Delsarte–Yudin and Cohn–Woo three-point bounds for 22 particles on the sphere S³ with the long-range repulsion −r

N = 22 classical particles lie on the unit sphere in ℝ⁴, and r is the chord between two. The energy E sums −r over all 231 pairs, and E₀ is its minimum.

Bounds are rounded outwards (lower ones down, upper ones up). The percentages that pairs and triples leave or close come from the printed bounds, and shares of the slack are rounded so that they add up.

With t = x·y = 1 − r²/2, a pair has f(t) = −(2 − 2t)^(1/2). The zonal polynomials of S³ are P₁ = t, P₂ = (4t² − 1)/3, P₃ = 2t³ − t, P₄ = (16t⁴ − 12t² + 1)/5, P₅ = (16t⁵ − 16t³ + 3t)/3, P₆ = (64t⁶ − 80t⁴ + 24t² − 1)/7, … By the addition theorem, each structure factor S_k = 1 + (1/11) Σ_pairs P_k(t) is a sum of squares. For h = Σ c_k P_k,
E = 242 c₀ − 11 h(1) + Σ_pairs (f − h) + 11 Σ_(k≥1) c_k S_k,
so E₀ ≥ 242 c₀ − 11 h(1) if h ≤ f and c₁, c₂, … ≥ 0.

Where should h touch f? The uniform moments are ⟨t^j⟩ = 0, 1/4, 0, 1/8, 0, 5/64, … If S₁ to S_m vanished, a particle's 21 partners would have Σ t^j = 22⟨t^j⟩ − 1 = −1, 9/2, −1, 7/4, −1, 23/32, … up to j = m. Rule m, the Gauss or Radau quadrature for these sums, puts w partners at each root t of a polynomial. As f's derivatives are nonnegative, its Hermite interpolant there is an h ≤ f. Each has c_k ≥ 0, and proves E₀ ≥ 11 Σ w f. The last column is the rule's own 1 + Σ w P_(m+1)(t), which no real configuration can make negative. All entries are calculated from the unrounded t and w.
m | polynomial | t (w) | f(t) | lower bound | S_(m+1)
1 | 21t + 1 | −1/21 (21) | −1.447 | −334.38 | −5.9
2 | (t + 1)(40t − 7) | −1 (3.98), 7/40 (17.02) | −2.000, −1.285 | −328.04 | −5.8
3 | 34t² + 6t − 7 | −0.550 (9.58), 0.374 (11.42) | −1.761, −1.119 | −326.110 | −2.1
4 | (t + 1)(42t² − 2t − 7) | −1 (1.19), −0.385 (10.25), 0.433 (9.56) | −2.000, −1.664, −1.065 | −325.8482 | −0.70
5 | 8t³ + 6t² − 2t − 1 | −0.872 (2.23), −0.322 (9.65), 0.445 (9.12) | −1.935, −1.626, −1.054 | −325.8208 | 3.1
At m = 6, the rule has a root outside (−1, 1). Rule 5 has S₇ = 2.8, S₈ = −1.2, S₉ = 0.55, S₁₀ = 1.3, S₁₁ = 1.0. Imposing S_k ≥ 0 up to k = 20 gives −325.8175.

For an explicit h of degree 5, round the nodes to −0.9, −0.9, −0.3, −0.3, 0.4, 0.4 (doubled where h is tangent). Calculated unrounded and shown to 6 decimals, f's divided differences are
order 0: −1.949359, −1.949359, −1.612452, −1.612452, −1.095445, −1.095445
order 1: 0.512989, 0.561512, 0.620174, 0.738581, 0.912871
order 2: 0.080872, 0.097769, 0.169153, 0.248986
order 3: 0.028162, 0.054911, 0.114048
order 4: 0.020575, 0.04549
order 5: 0.019165
h = −1.949359 + 0.512989(t + 0.9) + 0.080872(t + 0.9)² + 0.028162(t + 0.9)²(t + 0.3) + 0.020575(t + 0.9)²(t + 0.3)² + 0.019165(t + 0.9)²(t + 0.3)²(t − 0.4)
= −1.414378 + 0.70634t + 0.177992t² + 0.097092t³ + 0.058906t⁴ + 0.019165t⁵
= −1.362517 + 0.760875 P₁ + 0.166629 P₂ + 0.058129 P₃ + 0.018408 P₄ + 0.003593 P₅.
Here f − h = (t + 0.9)²(t + 0.3)²(t − 0.4)² f⁽⁶⁾(ξ)/720 ≥ 0, h(1) = −0.354883 and E₀ ≥ −325.826.

Could real particles follow rule 5? Call its shells A, B, C. The polynomials ℓ_a = Σ ℓ_ak P_k that are 1 on shell a and 0 on the others are 0.1473 − 0.1689 P₁ + 1.0354 P₂, 0.3268 − 1.014 P₁ − 1.778 P₂, 0.5259 + 1.1828 P₁ + 0.7426 P₂. Sums of their products would be uniform averages, so a pair in shell c, at t, would carry 22 Σ ℓ_ak ℓ_bk P_k(t)/n_k − ℓ_a(1)δ_bc − ℓ_b(1)δ_ac triangles with the other sides a and b, where n_k = 1, 4, 9 counts harmonics. The table uses the unrounded t and ℓ, and takes each triangle on one of its sides.
ab on c | Gram determinant | count
AA on A | −2.61 | 0.098
AB on A | −1.116 | −0.363
AC on A | −0.043 | 1.492
BB on A | −0.15 | 2.681
BC on A | 0.188 | 7.336
CC on A | −0.501 | 0.29
BB on B | 0.621 | 3.952
BC on B | 0.687 | 4.084
CC on B | 0.373 | 3.342
CC on C | 0.583 | 4.509
The count is negative for AB on A. The count is positive, although a negative determinant forbids the triangle, for AA on A, AC on A, BB on A and CC on A.

For three distinct particles x, y, z let u = x·y, v = x·z, p = y·z − uv and q = (1 − u²)(1 − v²). The zonal polynomials of the azimuths about x become Q₀ = 1, Q₁ = p, Q₂ = (3p² − q)/2, Q₃ = (5p³ − 3pq)/2, Q₄ = (35p⁴ − 30p²q + 3q²)/8, Q₅ = (63p⁵ − 70p³q + 15pq²)/8, … Averaged over triples, M_k[i, j] = 20⟨u^i v^j Q_k⟩ + ⟨u^(i+j) (1 − u²)^k⟩ is positive semidefinite, by the same addition theorem, and the Gram determinant requires q ≥ p². A semidefinite program adds this up to total degree D, and interval arithmetic verifies its bound.
D | moments | nearest shells t (w) with w > 0.06, uncertified | lower bound | seconds
10 | 66 | …, −0.93 (0.9), −0.48 (6.2), −0.17 (4.7), 0.45 (8.7), 0.6 (0.1) | −325.8128 | 0.6
12 | 101 | …, −0.5 (4.8), −0.26 (5.1), 0.03 (1), 0.4 (4.8), 0.49 (4.1) | −325.8062 | 0.7
14 | 146 | …, −0.37 (5.7), −0.1 (2.2), 0.27 (1.5), 0.46 (7.3), 0.56 (0.4) | −325.8033 | 3.7
16 | 203 | …, −0.46 (6.1), −0.24 (3.2), 0.03 (1.4), 0.39 (3.9), 0.49 (4.9) | −325.8014 | 9.5

The best of 1000 numerical descents has, numerically, 3 kinds of site (12 + 8 + 2). Its pairs lie at t = −1 (×11), −0.543 (×12), −0.485 (×48), −0.409 (×6), −1/3 (×12), −0.295 (×24), 0 (×16), 0.295 (×24), 1/3 (×12), 0.409 (×6), 0.485 (×48), 0.543 (×12), where f = −2.000, −1.757, −1.723, −1.679, −1.633, −1.610, −1.414, −1.187, −1.155, −1.087, −1.015, −0.9556 (at the unrounded t). Its verified energy gives −325.8014 ≤ E₀ ≤ −325.7888. Random positions average −313.73, so the correlation energy (the amount that the upper bound saves) is 12.06. Pairs alone leave 0.24% of the correlation energy. Triples close 16.4% of that at D = 10, 39.4% at D = 12, 49.5% at D = 14 and 56.1% at D = 16, leaving 0.10%.

At D = 12 the gain over pairs (uncertified) falls to 4% without M₁, 42% without M₂, 61% without M₃ and 95% without M₄. It stays above 95% without any one of q ≥ p², M₀ and M₅. These tests don't cover the other constraints. At D = 16, S₁ to S₉ are 0, 0, 0, 0.0024, 0.080, 3.7, 0.78, 0.80, 0.059 in the relaxed optimum (where 0 means under 10⁻⁴) and 0, 0.00015, 0, 0.040, 0, 4.1, 0, 1.3, 0 in the trial. On the trial, the certificate's slack comes from M₂ (39%), penalized triangles (24%), M₃ (11%), M₄ (10%), M₀ (8%) and smaller terms (8%). No pair's slack can exceed the gap, so interval bounds on it show that a ground state has every r ≥ 0.32.